Bounds from concavity in the Hubbard model on a chain with four-rings, hexagons and four sites per cell at n = 1

Spin-½ electrons move on an infinite one-dimensional lattice with sites A, B, C and D in each cell. Each cell's bonds, with the far end's cell offset in brackets, are of four types:
  α: A–B, B–D(1)
  β: A–C, D–C(1)
  γ: A–D
  δ: B–B(1)
Coordination numbers are 3 for A and D, 4 for B, and 2 for C.

  H = −Σ_bonds t T_ij + Σ_sites (U/2) q_i²,

with T_ij = Σ_σ (c†_iσ c_jσ + h.c.) and q_i = n_i − 1. Here t = 1 and U = 8. There is n = 1 electron per site, and e is the ground-state energy per site. What do energy bounds at other values of U prove about w = ⟨∂H/∂U⟩ per site, in any ground state at U = 8?

Bounds on e and w are rounded outwards (lower ones down, upper ones up). Gaps come from the printed numbers.

Here w = 0.25⟨q_i² on A and D⟩ + 0.125⟨q_i² on B⟩ + 0.125⟨q_i² on C⟩, averaged over equivalent terms. The ground state at U = 8 is a trial state at any other U, so e(U) ≤ e(8) + (U − 8)w. A lower bound at a larger U therefore limits w from below, and one at a smaller U from above.

Lower bounds come from Anderson's argument. In a symmetry-averaged state equivalent terms have equal means, so one cell of H has the same mean as any cluster operator h with the same total coefficient for each type of term. That mean is at least the lowest level of h over all particle numbers, or the sum of these if several clusters share h. The equivalent sites are A ~ D. The coefficients are optimized on the sites A0 B0 C0 D0 (I) and A0 B0 B1 D1 (II), and then on B0 A1 B1 D1 A2 B2 C2 D2, there with T_ij and S_i·S_j allowed on further pairs (S_i the spin at i), in 5 s a point. Sites are named by position, so B1 is site B of cell 1. Upper bounds are from matrix-product states of bond dimension up to 56. The gap between the two is given relative to the energy that the upper bound gains over uncorrelated sites, filled at random so as to minimize just the on-site terms. These have energy 0.

At U = 8, with sites numbered from 1 as listed, the coefficients on four sites round to
  h on I = −1.06 T_12 − 2 T_13 − T_14 + 7.95 q_1² + 0.05 q_4² − 0.04 q_2² + 4 q_3².
  h on II = −0.94(T_12 + T_24)/2 − T_23 + 3.22 q_2² + 0.82 q_3².
With 0, 1, 2, … electrons the lowest levels are about 11.96, 2.97, −1.52, −1.705, −1.704, −1.705, −1.52, 2.97, 11.96 on I; 4.04, 0.35, −1.031, −1.078, −1.078, −1.078, −1.031, 0.35, 4.04 on II. The proved minima give e ≥ [−1.7053 − 1.0782]/4 ≥ −0.696.

At U = 16, the coefficients on four sites round to
  h on I = −1.06 T_12 − 2 T_13 − T_14 + 15.62 q_1² + 0.31 q_4² − 0.05 q_2² + 8 q_3².
  h on II = −0.94(T_12 + T_24)/2 − T_23 + 0.07(q_1² + q_4²)/2 + 6.67 q_2² + 1.38 q_3².
The levels are about 23.88, 7.64, −0.55, −0.899, −0.896, −0.899, −0.55, 7.64, 23.88 on I; 8.12, 1.21, −0.49, −0.561, −0.594, −0.561, −0.49, 1.21, 8.12 on II. The proved minima give e ≥ [−0.8990 − 0.5940]/4 ≥ −0.374. A separate certificate, not shown, has less rounded coefficients, and its own minima over all particle numbers give −0.373.

The table's other lower bounds, including all those on 8 sites, come from separate certificates that are not shown. Unless stated otherwise, what follows uses the better lower bound in each row.
U | lower bound, 4 sites | lower bound, 8 sites | upper bound | gap
0 | −1.838 | −1.612 | – | –
2 | −1.410 | −1.168 | – | –
4 | −1.091 | −0.838 | −0.779 | 7.6%
6 | −0.861 | −0.625 | – | –
8 | −0.696 | −0.489 | −0.435 | 12%
12 | −0.490 | −0.333 | – | –
16 | −0.373 | −0.250 | −0.226 | 11%
24 | −0.249 | −0.166 | – | –
32 | −0.186 | −0.124 | – | –

The chords from U = 8 are:
  to 0: w ≤ (−0.435 + 1.612)/8 ≤ 0.148
  to 2: w ≤ (−0.435 + 1.168)/6 ≤ 0.123
  to 4: w ≤ (−0.435 + 0.838)/4 ≤ 0.101
  to 6: w ≤ (−0.435 + 0.625)/2 ≤ 0.095
  to 12: w ≥ (−0.333 + 0.435)/4 ≥ 0.025
  to 16: w ≥ (−0.250 + 0.435)/8 ≥ 0.023
  to 24: w ≥ (−0.166 + 0.435)/16 ≥ 0.016
  to 32: w ≥ (−0.124 + 0.435)/24 ≥ 0.012
So 0.025 ≤ w ≤ 0.095, from U = 12 and 6. The trial state has 0.050 (uncertified). With four sites the range is 0.011 to 0.163.

At U = 4 the best chords go to 6 and 2: w ≥ (−0.625 + 0.779)/2 ≥ 0.077 and w ≤ (−0.779 + 1.168)/2 ≤ 0.195, against 0.137 in the trial state.
At U = 16 the best chords go to 24 and 12: w ≥ (−0.166 + 0.226)/8 ≥ 0.007 and w ≤ (−0.226 + 0.333)/4 ≤ 0.027, against 0.014 in the trial state.
Thus w falls by at least 0.05 from U = 4 to 16. Concavity also fills in the table: e(10) is at least the average of −0.489 and −0.333, so at least −0.411, and at most −0.435 + 2 × (0.095) ≤ −0.245.